Spectral gap of a quantum graph with eleven vertices and 17 wires

The wires are BI, CD, DI, EF, HI, HK of length 1; AB, AJ, BC, BG, CE, DG, EG of length 2; AD, CF, EH, FG of length 3. The Hamiltonian is −d²/dx², with ψ continuous and outgoing slopes that add up to zero at each vertex, so λ₁ = 0. Bound the gap λ₂. How far does it rise when two vertices are merged?

Bounds are rounded outwards (lower ones down, upper ones up). Percentages and ratios come from the printed bounds.

Cutting AJ or HK disconnects the graph, so rearrangement compares it only with an interval of the same length 32 (Nicaise): λ₂ ≥ π²/1024 ≥ 0.00963.

From above, take ψ linear on each wire, with A = 6, B = 1, C = −1, D = 0, E = −3, F = −3, G = −2, H = −1, I = 0, J = 9, K = −1.

wire | ℓ | ∫ψ′² | ∫ψ | ∫ψ²
AB | 2 | 25/2 | 7 | 86/3
AD | 3 | 12 | 9 | 36
AJ | 2 | 9/2 | 15 | 114
BC | 2 | 2 | 0 | 2/3
BG | 2 | 9/2 | −1 | 2
BI | 1 | 1 | 1/2 | 1/3
CD | 1 | 1 | −1/2 | 1/3
CE | 2 | 2 | −4 | 26/3
CF | 3 | 4/3 | −6 | 13
DG | 2 | 2 | −2 | 8/3
DI | 1 | 0 | 0 | 0
EF | 1 | 0 | −3 | 9
EG | 2 | 1/2 | −5 | 38/3
EH | 3 | 4/3 | −6 | 13
FG | 3 | 1/3 | −15/2 | 19
HI | 1 | 1 | −1/2 | 1/3
HK | 1 | 0 | −1 | 1
all | 32 | 46 | −5 | 784/3

With its mean removed, λ₂ ≤ 46/(784/3 − (−5)²/32) = 4416/25013 ≤ 0.1766.

On all such functions, ∫ψ′² − 0.15∫ψ² has the diagonal (0.9833, 2.15, 1.933, 2.483, 1.933, 1.317, 1.383, 2.083, 2.85, 0.4, 0.95) and the off-diagonals −1.025 for ℓ = 1, −0.55 for ℓ = 2 and −0.4083 for ℓ = 3. Of its pivots 0.983, 1.84, 1.77, 1.61, 1.69, 0.324, −3.16, 2.15, 2.75, 0.081, 0.387, one is negative, so these functions' gap exceeds 0.15. The rest of a general ψ vanishes at the vertices, adds its energy without a cross term, and costs at least π²/9. By Cauchy–Schwarz, 1/λ₂ ≤ 1/0.15 + 9/π², so λ₂ ≥ 0.1319. Dividing the wires into equal elements, the same two arguments give:

length | nodes | lower | upper | width/upper | time
1 | 26 | 0.1615 | 0.1643 | 1.7% | 2 ms
1/2 | 58 | 0.16190 | 0.16257 | 0.41% | 3 ms
1/4 | 122 | 0.16199 | 0.16216 | 0.10% | 10 ms
1/8 | 250 | 0.162012 | 0.162055 | 0.027% | 40 ms

On a wire of length ℓ, a solution of energy k² is fixed by its end values, which allows an exact count. The number of levels below k² is Σ⌊kℓ/π⌋ plus the number of negative Gaussian pivots of the vertex matrix with diagonal Σ cot kℓ and off-diagonals −1/sin kℓ.

Here every kℓ is below π, so only the pivots count.

k | pivots, A to K | count
0.40251 | 2.30, 4.40, 4.21, 3.65, 3.97, 0.315, −29.5, 5.16, 5.76, 0.018, 0.0029 | 1
0.40252 | 2.30, 4.40, 4.21, 3.65, 3.97, 0.315, −29.6, 5.16, 5.76, 0.018, −0.0013 | 2

The count alone gives 0.1620143 ≤ λ₂ ≤ 0.1620224, and its lower bound is 17 times the first one.

Merging is one constraint, so the new gap lies between λ₂ and λ₃. The same count gives λ₃ ≤ 0.3248, and is repeated for eight of the 55 pairs, starting where the trial ψ differs most.

merged | trial ψ at its vertices | new λ₂ ≥ | new λ₂ ≤ | change of midpoint
E with J | −3, 9 | 0.31865 | 0.31866 | +97%
A with F | 6, −3 | 0.30815 | 0.30816 | +90%
A with K | 6, −1 | 0.20638 | 0.20639 | +27%
B with G | 1, −2 | 0.18214 | 0.18215 | +12%
B with K | 1, −1 | 0.16721 | 0.16722 | +3.2%
F with K | −3, −1 | 0.16455 | 0.16456 | +1.6%
D with H | 0, −1 | 0.16586 | 0.16587 | +2.4%
I with K | 0, −1 | 0.16455 | 0.16456 | +1.6%

Among these, the largest rise is 97%, for E with J.